The order of the levels of a spiked oscillator

In the continuum in three dimensions, H = −∇² + V(r) (ħ = 1, mass ½), with V(r) = r² + 1/√r. A level's label starts with its number of radial nodes plus one. In what order do the lowest levels come, and how short a proof does each step have?

Bounds are rounded outwards (lower ones down, upper ones up), and each staircase's heights away from the curve that it bounds, sometimes with an extra margin. Gaps between levels come from the printed numbers.

At a fixed energy ε, the reduced radial function obeys w″ = Qw, with Q = ℓ(ℓ + 1)/r² + (V − ε). By Sturm's theorem its zeros count the sector's levels below ε, and raising Q can only remove zeros. So a staircase above Q can prove that one level is below ε, and a staircase below Q that the next is above. The table lists consecutive levels from a validated integration, with the running number of states, not counting spin. It then gives the uncertified kinetic energy, the gap to the next level, between the middles of their intervals and relative to the lower one's kinetic energy, a separating ε, and the fewest steps found for the two staircases, with at most 60 each and round radii.

level | E between | states | ⟨T⟩ | gap | ε | steps
1s | 4.009 and 4.010 | 1 | 1.38 | 133% | 4.6 | 8 + 2
1p | 5.847 and 5.848 | 4 | 2.40 | 80% | 6.8 | 8 + 3
1d | 7.764 and 7.765 | 9 | 3.41 | 3.7% | – | none found
2s | 7.890 and 7.891 | 10 | 3.39 | 54% | 8.8 | 9 + 3
1f | 9.7103 and 9.7104 | 17 | 4.41 | 1.7% | – | none found
2p | 9.7857 and 9.7858 | 20 | 4.40 | 43% | 10.7 | 13 + 3
1g | 11.6713 and 11.6714 | 29 | 5.42 | 0.97% | – | none found
2d | 11.7241 and 11.7242 | 34 | 5.41 | 1.8% | – | none found
3s | 11.8211 and 11.8212 | 35 | 5.40 | – | – | –

Three of these pairs of staircases are written out below. On a step of height ±k², let a be k times its length. Then y = w′/w becomes k(y + k tanh a)/(k + y tanh a) for +k², and k(y − k tan a)/(k + y tan a) for −k². w starts at zero, and the last step adds a zero if it's entered with y < −k. A wall is an infinitely high step, which starts w at zero or ends the count. Each row gives the radius where a step ends, its height (proved in interval arithmetic), a, the new y and the zeros so far. The proof itself uses unrounded a and y.

For 1p < 6.8, Q = 2/r² + 1/√r − 6.8 + r², and a staircase above Q must give at least one zero:
r | height | a | y | zeros
0.35 | wall | – | ∞ | 0
0.65 | 11.34 | 1.010 | 4.397 | 0
0.93 | −0.4 | 0.1771 | 1.909 | 0
1.65 | −2.56 | 1.152 | −0.4580 | 0
2 | −1.59 | 0.4413 | −1.272 | 0
2.45 | 0.18 | 0.1909 | −2.744 | 0
3.5 | 6.15 | 2.604 | 3.083 | 1
∞ | wall | – | – | 1

For 1d > 6.8, Q = 6/r² + 1/√r − 6.8 + r², and a staircase below Q must give no zeros:
r | height | a | y | zeros
0.9 | 2.47 | 1.414 | 1.769 | 0
2.45 | −1.11 | 1.633 | −0.7198 | 0
∞ | 0.84 | – | k ≈ 0.9165 | 0

For 2s < 8.8, Q = 1/√r − 8.8 + r², and a staircase above Q must give at least two zeros:
r | height | a | y | zeros
0.022 | wall | – | ∞ | 0
0.24 | −2.05 | 0.3121 | 4.437 | 0
1.05 | −6.7 | 2.097 | −4.554 | 0
1.95 | −4.28 | 1.862 | 0.2816 | 1
2.25 | −3.07 | 0.5256 | −0.6721 | 1
2.55 | −1.67 | 0.3877 | −1.523 | 1
2.95 | 0.49 | 0.2800 | −3.281 | 1
3.9 | 6.92 | 2.499 | 2.975 | 2
∞ | wall | – | – | 2

For 1f > 8.8, Q = 12/r² + 1/√r − 8.8 + r², and a staircase below Q must give no zeros:
r | height | a | y | zeros
1.15 | 2.52 | 1.826 | 1.672 | 0
2.75 | −1.15 | 1.716 | −0.9316 | 0
∞ | 0.95 | – | k ≈ 0.9747 | 0

For 2p < 10.7, Q = 2/r² + 1/√r − 10.7 + r², and a staircase above Q must give at least two zeros:
r | height | a | y | zeros
0.21 | wall | – | ∞ | 0
0.39 | 36.88 | 1.093 | 7.610 | 0
0.56 | 4.21 | 0.3488 | 3.698 | 0
0.73 | −2.67 | 0.2778 | 1.965 | 0
0.94 | −5.24 | 0.4807 | 0.5324 | 0
1.6 | −6.52 | 1.685 | −27.95 | 0
2.2 | −4.77 | 1.310 | 0.7685 | 1
2.45 | −3.72 | 0.4822 | −0.1994 | 1
2.7 | −2.52 | 0.3969 | −0.9127 | 1
2.95 | −1.18 | 0.2716 | −1.586 | 1
3.3 | 0.93 | 0.3375 | −2.737 | 1
4 | 5.93 | 1.705 | 8.802 | 2
∞ | wall | – | – | 2

For 1g > 10.7, Q = 20/r² + 1/√r − 10.7 + r², and a staircase below Q must give no zeros:
r | height | a | y | zeros
1.35 | 2.95 | 2.319 | 1.751 | 0
3 | −1.07 | 1.707 | −0.8187 | 0
∞ | 1.09 | – | k ≈ 1.044 | 0